A two-electron ZnO quantum dot in a magnetic field

Two electrons move in a continuous plane with ħω₀ = 1 meV of parabolic confinement and a perpendicular field of 1 T. ZnO is modelled by one band with m* = 0.3, dielectric constant 8.5 and |g*| = 2, taking 1 hartree = 27211.4 meV and μ_B = 0.057884 meV/T as exact. Is the ground state a singlet or a triplet?

Bounds on ε, on energies and on the fields at which levels change order are rounded outwards (lower ones down, upper ones up). Percentages come from the printed bounds.

In meV, ½ħω_c = 0.057884 × 1/0.3 = 0.1929467, ħω = √(1² + 0.1929467²) = 1.018444, and the effective hartree is 27211.4 × 0.3/8.5² = 112.9885. So the relative motion is p² + r²/4 + λ/r with λ = √(112.9885/1.018444) = 10.53291. If λ/r raises its lowest level of angular momentum m by ε, the energy is 1.018444(2 + m + ε) − 0.1929467m, less 2 × 0.057884 × 1 = 0.115768 for the triplets of odd m. Only m ≥ 0 can win.

In the free state, Bazley gives ε ≥ min(λ/⟨r⟩, 2), and first order ε ≤ λ⟨r⟩/(2m + 1). The tangent 1/r ≥ 3/2a − r²/2a³ leaves an oscillator.
m | ⟨r⟩ | Bazley | a | tangent | first order
0 | √(π/2) | 2.000 | 2.8 | 5.6426 + 1(√0.0404 − 1), so 4.843 | 13.202
1 | (3/2)√(π/2) | 2.000 | 3 | 5.2665 + 2(√0.2198 − 1), so 4.204 | 6.601
2 | (15/8)√(π/2) | 2.000 | 3.2 | 4.9373 + 3(√0.3571 − 1), so 3.730 | 4.951

Now let f be that state times n powers of r. Rayleigh–Ritz gives upper bounds, and the inner projection λ/r ≥ λ|g⟩⟨g|r|g⟩⁻¹⟨g|, on the functions g = (free Hamiltonian − energy)f, gives lower ones.
m | at λ = 0 | simple bounds | n = 8
0 | 2.037 | [6.969, 15.483] | [7.71823, 7.71824]
1 | 2.747 | [7.028, 9.470] | [7.55152, 7.55153]
2 | 3.688 | [7.486, 8.731] | [7.86037, 7.86038]
The tangent at a = 3.4 puts m = 3 above 7.831 even with the Zeeman term, and rises by about 0.50 for each further m. So the ground state is the m = 1 triplet, with the m = 0 singlet 0.16670 to 0.16672 meV higher. Of the listed m, the simple bounds would leave m = 0, 1 and 2 open.

The first five m have these energies at other fields, where a higher m may lie lower.
B (T) | ħω | λ | m = 0 | m = 1 | m = 2 | m = 3 | m = 4
0 | √(1 + 0²) = 1.000 | 10.63 | [7.613, 7.614] | [7.752, 7.753] | [8.129, 8.130] | [8.674, 8.675] | [9.330, 9.331]
0.25 | √(1 + 0.04824²) = 1.001 | 10.62 | [7.620, 7.621] | [7.681, 7.682] | [8.040, 8.041] | [8.508, 8.509] | [9.146, 9.147]
0.5 | √(1 + 0.096473²) = 1.0046 | 10.61 | [7.639, 7.640] | [7.624, 7.625] | [7.965, 7.966] | [8.359, 8.360] | [8.981, 8.982]
1.5 | √(1 + 0.2894²) = 1.041 | 10.42 | [7.846, 7.847] | [7.529, 7.530] | [7.810, 7.811] | [7.919, 7.920] | [8.492, 8.493]
2 | √(1 + 0.3859²) = 1.072 | 10.27 | [8.019, 8.020] | [7.554, 7.555] | [7.811, 7.812] | [7.787, 7.788] | [8.345, 8.346]
3 | √(1 + 0.57884²) = 1.1554 | 9.889 | [8.483, 8.484] | [7.725, 7.726] | [7.948, 7.949] | [7.671, 7.672] | [8.217, 8.218]

These selected pairs of levels provably change order:
m | n | between (T) | width/upper end | time
0 and 1 | 2 | not resolved | – | –
0 and 1 | 3 | not resolved | – | –
0 and 1 | 4 | 0.400 and 0.465 | 14% | 0.30 s
0 and 1 | 6 | 0.45107 and 0.45109 | 0.0044% | 0.21 s
1 and 3 | 8 | 2.80282 and 2.80283 | 0.00036% | 0.24 s